Testing a local energy checked on a grid for a hindered plane rotor

(a) A plane rotor has H = −d²/dθ² + V with V = −(1/4) cos θ − (1/4) cos 2θ, on 2π-periodic functions and in units of its rotational constant. E₀ is its lowest energy. The ground state has no node, so work among states even in θ. With c = cos θ ∈ [−1, 1], V = −c²/2 − c/4 + 1/4. Let C be the least value of Hξ/ξ at c = −1/2, 0 and 1/2, where ξ > 0 has −ξ′/ξ = −c sin θ. Prove or refute the claim E₀ ≥ C.
(b) As in (a), with V = −(1/2) cos θ − (1/4) cos 2θ (which becomes −c²/2 − c/2 + 1/4) and −ξ′/ξ = (1/4 − 3c/4) sin θ.
(c) As in (a), with V = −2 cos θ − (1/4) cos 2θ (which becomes −c²/2 − 2c + 1/4) and −ξ′/ξ = (1/2 − 2c) sin θ.

Bounds are rounded outwards (lower ones down, upper ones up), and in the proof C is rounded towards E₀. Gaps and percentages come from the rounded numbers as printed.

(a) The local energy is −c²/2 − c/4 + 1/4 + (1 − 2c²) − (c² − c⁴) = c⁴ − 7c²/2 − c/4 + 5/4, with the values
  c = −1/2: 1/16 − 7/8 + 1/8 + 5/4 = 9/16
  c = 0: 5/4
  c = 1/2: 1/16 − 7/8 − 1/8 + 5/4 = 5/16
so C = 5/16 > 0.312. But as c → 1 it tends to 1 − 7/2 − 1/4 + 5/4 = −3/2, which is lower, so Barta's inequality with ξ does not give C.

Take ψ = 1 + c/4, so that ψ′ = −(1/4) sin θ. Averaging over the normalized measure, ⟨cⁿ⁺²⟩/⟨cⁿ⟩ = (n + 1)/(n + 2) and odd moments vanish, so ⟨c²⟩ = 1/2 and ⟨c⁴⟩ = 3/8. Then
  norm = ⟨c²/16 + c/2 + 1⟩ = 1/32 + 1 = 33/32
  kinetic = ⟨−c²/16 + 1/16⟩ = −1/32 + 1/16 = 1/32
  potential = ⟨−c⁴/32 − 17c³/64 − 39c²/64 − c/8 + 1/4⟩ = −3/256 − 39/128 + 1/4 = −17/256
and E₀ ≤ (1/32 − 17/256)/(33/32) = −3/88 < −0.034. That is less than C, so the claim is false.

A valid lower bound. For real W(θ), integrating ‖ψ′ + Wψ‖² by parts gives H = A†A + U, with A = d/dθ + W and U = V + W′ − W². As A†A ≥ 0, E₀ ≥ inf U, and a number lies under U if the difference can be written with no negative term. With W = (bc + a) sin θ, U = b²c⁴ + 2abc³ + (a² − b² + 2b − 1/2)c² + (−2ab + a − 1/4)c − a² − b + 1/4, and inf U is largest near a = 0.264 and b = 0.193. For W = (3c/16 + 1/4) sin θ,
  W′ = 3c²/8 + c/4 − 3/16 and W² = −9c⁴/256 − 3c³/32 − 7c²/256 + 3c/32 + 1/16
  U = 9c⁴/256 + 3c³/32 − 25c²/256 − 3c/32
  U + 19/250 = (c − 4/5)²[(c + 1)(9c/256 + 147/1280) + 7/1800] + (1/900)(c + 1/10)² ≥ 0
so E₀ ≥ −19/250 = −0.076.

So −0.076 ≤ E₀ ≤ −0.034, a gap of 9.2% of the zero-point energy (0.456). Numerically (uncertified) E₀ ≈ −0.0441. On the same scale the lower bound misses it by 7.0%, and the upper by 2.2%. C = 0.3125 lies above the numerical E₀ by 78% of that scale.

(b) The local energy is −c²/2 − c/2 + 1/4 + (−3c²/2 + c/4 + 3/4) − (−9c⁴/16 + 3c³/8 + c²/2 − 3c/8 + 1/16) = 9c⁴/16 − 3c³/8 − 5c²/2 + c/8 + 15/16, with the values
  c = −1/2: 9/256 + 3/64 − 5/8 − 1/16 + 15/16 = 85/256
  c = 0: 15/16
  c = 1/2: 9/256 − 3/64 − 5/8 + 1/16 + 15/16 = 93/256
so C = 85/256 > 0.332. But as c → 1 it tends to 9/16 − 3/8 − 5/2 + 1/8 + 15/16 = −5/4, which is lower, so Barta's inequality with ξ does not give C.

Take ψ = 1 + c/2, so that ψ′ = −(1/2) sin θ. Averaging over the normalized measure, ⟨cⁿ⁺²⟩/⟨cⁿ⟩ = (n + 1)/(n + 2) and odd moments vanish, so ⟨c²⟩ = 1/2 and ⟨c⁴⟩ = 3/8. Then
  norm = ⟨c²/4 + c + 1⟩ = 1/8 + 1 = 9/8
  kinetic = ⟨−c²/4 + 1/4⟩ = −1/8 + 1/4 = 1/8
  potential = ⟨−c⁴/8 − 5c³/8 − 15c²/16 − c/4 + 1/4⟩ = −3/64 − 15/32 + 1/4 = −17/64
and E₀ ≤ (1/8 − 17/64)/(9/8) = −1/8 = −0.125. That is less than C, so the claim is false.

A valid lower bound. With W = (bc + a) sin θ, U = b²c⁴ + 2abc³ + (a² − b² + 2b − 1/2)c² + (−2ab + a − 1/2)c − a² − b + 1/4, and inf U is largest near a = 0.507 and b = 0.0961. For W = (c/10 + 1/2) sin θ,
  W′ = c²/5 + c/2 − 1/10 and W² = −c⁴/100 − c³/10 − 6c²/25 + c/10 + 1/4
  U = c⁴/100 + c³/10 − 3c²/50 − c/10 − 1/10
  U + 1/6 = c⁴/100 + c³/10 − 3c²/50 − c/10 + 1/15 = (c − 3/4)²[(c + 1)(c/100 + 21/200) + 3/1600] + (503/76800 − 7c/1600) ≥ 0
so E₀ ≥ −1/6 > −0.167.

So −0.167 ≤ E₀ ≤ −0.125, a gap of 6.9% of the zero-point energy (0.609). Numerically (uncertified) E₀ ≈ −0.1406. On the same scale the lower bound misses it by 4.3%, and the upper by 2.6%. C ≈ 0.3320 lies above the numerical E₀ by 78% of that scale.

(c) The local energy is −c²/2 − 2c + 1/4 + (−4c² + c/2 + 2) − (−4c⁴ + 2c³ + 15c²/4 − 2c + 1/4) = 4c⁴ − 2c³ − 33c²/4 + c/2 + 2, with the values
  c = −1/2: 1/4 + 1/4 − 33/16 − 1/4 + 2 = 3/16
  c = 0: 2
  c = 1/2: 1/4 − 1/4 − 33/16 + 1/4 + 2 = 3/16
so C = 3/16 > 0.187. But as c → 1 it tends to 4 − 2 − 33/4 + 1/2 + 2 = −15/4, which is lower, so Barta's inequality with ξ does not give C.

Take ψ = 1 + c, so that ψ′ = −sin θ. Averaging over the normalized measure, ⟨cⁿ⁺²⟩/⟨cⁿ⟩ = (n + 1)/(n + 2) and odd moments vanish, so ⟨c²⟩ = 1/2 and ⟨c⁴⟩ = 3/8. Then
  norm = ⟨c² + 2c + 1⟩ = 1/2 + 1 = 3/2
  kinetic = ⟨−c² + 1⟩ = −1/2 + 1 = 1/2
  potential = ⟨−c⁴/2 − 3c³ − 17c²/4 − 3c/2 + 1/4⟩ = −3/16 − 17/8 + 1/4 = −33/16
and E₀ ≤ (1/2 − 33/16)/(3/2) = −25/24 < −1.041. That is less than C, so the claim is false.

A valid lower bound. With W = (bc + a) sin θ, U = b²c⁴ + 2abc³ + (a² − b² + 2b − 1/2)c² + (−2ab + a − 2)c − a² − b + 1/4, and inf U is largest near a = 1.23 and b = −0.159. For W = (61/50 − 3c/20) sin θ,
  W′ = −3c²/10 + 61c/50 + 3/20 and W² = −9c⁴/400 + 183c³/500 − 14659c²/10000 − 183c/500 + 3721/2500
  U = 9c⁴/400 − 183c³/500 + 6659c²/10000 − 207c/500 − 2721/2500
  U + 59/50 = (1 − c)[(c − 1/2)²(321/1000 − 9c/400) + (169c/40000 + 227/20000)] ≥ 0
so E₀ ≥ −59/50 = −1.18.

So −1.180 ≤ E₀ ≤ −1.041, a gap of 13% of the zero-point energy (1.09). Numerically (uncertified) E₀ ≈ −1.1564. On the same scale the lower bound misses it by 2.2%, and the upper by 11%. C = 0.1875 lies above the numerical E₀ by 123% of that scale.